Weighted clusters for the mixed-spin (1/2, 1) XY model on the triakis triangular lattice with centred triangles, J = (−0.6, 1, 0.2, 0.8), Δ = 0

Spins 1/2 (A and C sites) and 1 (B sites) sit on the infinite triakis triangular lattice with centred triangles. Its 2D cell has nine sites (A, B1, B2, C1 to C6), and A(1,0) is A shifted by (1,0) cells. Each cell's 27 bonds form four symmetry classes:
class 1, J₁ = −0.6: A–A(1,0), A–A(0,1), A–A(1,−1) (making a connected net)
class 2, J₂ = 1: A–B1, A–B1(−1,0), A–B1(0,−1), A–B2, A–B2(0,−1), A–B2(1,−1) (making a connected net)
class 3, J₃ = 0.2: A–C1, A–C1(1,−1), A–C2, A–C2(0,−1), A–C3, A–C3(0,−1), A–C4(−1,0), A–C4(0,−1), A–C5, A–C5(−1,0), A–C6, A–C6(1,0) (spokes, making a connected net)
class 4, J₄ = 0.8: B1–C2, B1–C4, B1–C5, B2–C1, B2–C3, B2–C6(0,1) (spokes, making three-arm stars)
H = Σ J (SˣᵢSˣⱼ + SʸᵢSʸⱼ + Δ SᶻᵢSᶻⱼ) counts each bond once, with Δ = 0 and ħ = 1. Bound the ground-state energy per site, e.

Bounds are rounded outwards (lower ones down, upper ones up), and the levels in the term-by-term sum down. Gaps and percentages come from the printed numbers.

Let t₁, t₂, t₃, t₄ be the means of ⟨SˣSˣ + SʸSʸ⟩ over each class and z₁, z₂, z₃, z₄ those of ⟨SᶻSᶻ⟩ over each class. Then e = −0.2 t₁ + (2/3)t₂ + (4/15)t₃ + (8/15)t₄. One bond splits by its total Sᶻ, with levels −0.3, 0.3, 0 in class 1; ±√0.5, 0 in class 2; −0.1, 0.1, 0 in class 3; ±√0.32, 0 in class 4. Term by term, e ≥ −(1/3) × 0.3 − (2/3) × 0.7072 − (4/3) × 0.1 − (2/3) × 0.5657 > −1.0820.

Any state bounds e from above. These repeat a unit along the given cell vectors, perhaps with commuting or disjoint gates on top, so that interval arithmetic can evaluate them on the infinite lattice.
optimized unit | repeated by | e ≤
nine unentangled spins | (1,0) (0,1) | −0.5833
nine spins with 27 commuting gates exp(−iθSᶻSᶻ), one a bond, in local axes | (1,0) (0,1) | −0.6147
one 9-site cluster | (1,0) (0,1) | −0.6111
one 13-site and five 1-site clusters joined by four 4-site gates | (1,0) (1,−2) | −0.6151

For Anderson's cluster bound, spread one cell's total couplings, −1.8 for t₁, 6 for t₂, 2.4 for t₃, 4.8 for t₄, 0 for z₁, 0 for z₂, 0 for z₃ and 0 for z₄, over the matching terms in a cluster, to make an operator W. Averaged over its symmetry copies, ⟨W⟩ = 9e in the ground state, so e ≥ λ/9 for its lowest eigenvalue λ. The weights can be tuned, and other terms added with weights that cancel over equivalent places, since neither changes that average. These are five of 38 clusters tried with tuned weights, each the best trade-off of bound and simplicity in its size range, except IV, picked as a weaker contrast:
I, B1 with five of its six neighbours: B1, A, A(1,0), A(0,1), C2, C5
II, C1 with its three neighbours and four further sites: C1, B2, A(0,1), A, A(−1,1), A(−1,0), C3, C6(0,1)
III, B1 with its six neighbours and three further sites: B1, C4, A(1,0), A(0,1), A, C2, C5, C1(1,0), B2(1,0), A(1,1)
IV, a class-1 bond with eight of its 40 neighbours: A, A(1,0), B1, B2(1,−1), A(0,1), A(1,−1), C2, C4, C1(1,−1), C3(1,−1)
V, a class-2 bond with eleven of its 24 neighbours: A, B1, C4, A(1,0), A(0,1), C2, C5, B2, B2(1,−1), A(1,−1), A(−1,1), A(−1,0), A(0,−1)

The table has certified lower bounds on e, with the number of free weights in brackets. The gap is from a row's best bound to the best trial state's energy, relative to that energy's magnitude, 0.6151.
cluster | sites | bonds by class | equal weights | tuned weights | added one- and two-site terms | added three-site terms | gap | seconds
I | 6 | 3+3+4+2 | −0.6867 | −0.6861 (6) | none free | −0.6861 (10) | 12% | 0.3
II | 8 | 5+3+6+3 | −0.6680 | −0.6643 (12) | −0.6643 (16) | −0.6643 (26) | 8.0% | 0.6
III | 10 | 5+6+8+4 | −0.6729 | −0.6557 (20) | −0.6544 (33) | −0.6542 (75) | 6.4% | 11
IV | 10 | 5+6+8+4 | −0.6724 | −0.6687 (6) | none free | −0.6686 (10) | 8.7% | 2
V | 13 | 12+9+6+3 | −0.6798 | −0.6457 (26) | −0.6421 (49) | not run | 4.4% | 67
On V, tuned weights close 53% of the gap from −0.6798 and added one- and two-site terms 5.6%. The 8 sites of II beat the 10 of IV by 0.0043.

Number the sites of IV from 1 to 10. Each row's terms share its weight evenly.
for | terms | equal weight | mean in a ground state of that W | tuned weight
t₁ | 1–2 | −0.36 | 0.272 | 2.8
t₁ | 1–5, 1–6, 2–5, 2–6 | −1.44 | 0.277 | −4.6
t₂ | 1–3, 1–4, 2–3, 2–4 | 4 | −0.524 | 3.5
t₂ | 3–5, 4–6 | 2 | −0.572 | 2.5
t₃ | 1–7, 1–9, 2–8, 2–10 | 1.2 | 0.243 | −1.9
t₃ | 5–7, 5–8, 6–9, 6–10 | 1.2 | 0.258 | 4.3
t₄ | 3–7, 3–8, 4–9, 4–10 | 4.8 | −0.607 | 4.8
z₁ | 1–2 | 0 | −0.022 | 3.8
z₁ | 1–5, 1–6, 2–5, 2–6 | 0 | −0.032 | −3.8
z₂ | 1–3, 1–4, 2–3, 2–4 | 0 | −0.061 | 1.2
z₂ | 3–5, 4–6 | 0 | −0.095 | −1.2
z₃ | 1–7, 1–9, 2–8, 2–10 | 0 | −0.005 | −1.7
z₃ | 5–7, 5–8, 6–9, 6–10 | 0 | −0.013 | 1.7
z₄ | 3–7, 3–8, 4–9, 4–10 | 0 | −0.125 | 0
Equal weights let t₂ be −0.572 on 3–5 but −0.524 on the equivalent 1–3. Tuning gives these two terms the weights 1.3 and 0.88, and both means become −0.530 in a mixture of the tuned W's lowest states. For total Sᶻ = 0, 1, 2, 3, 4, W's lowest levels are −6.0175, −6.0127, −5.5100, −4.9385, −3.7631, and no other sector goes below the least of them. With these rounded weights, interval Cholesky factorization proves W ≥ −6.0175, so e ≥ −0.6687.

The best lower bound is the table's entry for V with added one- and two-site terms, whose certificate isn't printed. So −0.6421 ≤ e ≤ −0.6151, which is 0.0318 to 0.0588 below the unentangled state's −0.5833.
uncertified mean | optimum of cluster V | best trial state | difference × coefficient in e
t₁ | 0.2597 | 0.2448 | 0.0030
t₂ | −0.5257 | −0.4869 | 0.0259
t₃ | 0.2445 | 0.2361 | −0.0022
t₄ | −0.5716 | −0.5711 | 0.0003
z₁ | −0.0147 | −0.0022 | 0.0000
z₂ | −0.0500 | −0.0195 | 0.0000
z₃ | −0.0006 | 0.0011 | 0.0000
z₄ | −0.0811 | −0.0787 | 0.0000
The last column adds up to 0.0270, which is cluster V's gap.

Retuning cluster III, without added terms, at other values of Δ gives these bounds, beside some of its uncertified means:
Δ | e ≥ | z₁ | z₂ | z₃ | z₄
−0.6 | −0.6119 | −0.04 | −0.05 | −0.004 | −0.06
−0.4 | −0.6250 | −0.03 | −0.05 | −0.01 | −0.07
−0.2 | −0.6396 | −0.03 | −0.06 | −0.01 | −0.08
0.2 | −0.6734 | −0.02 | −0.07 | −0.01 | −0.09
0.4 | −0.6929 | −0.02 | −0.08 | −0.01 | −0.09
0.8 | −0.7380 | −0.003 | −0.10 | −0.01 | −0.10
Used as a trial state at another Δ, the original ground state has energy e + (−0.2 z₁ + (2/3)z₂ + (4/15)z₃ + (8/15)z₄)(Δ), which can't be below that row's bound. Since e ≤ −0.6151, Δ = 0.8 gives −0.2 z₁ + (2/3)z₂ + (4/15)z₃ + (8/15)z₄ ≥ (−0.7380 + 0.6151)/0.8 ≥ −0.154 and Δ = −0.6 gives −0.2 z₁ + (2/3)z₂ + (4/15)z₃ + (8/15)z₄ ≤ (−0.6119 + 0.6151)/(−0.6) ≤ −0.005.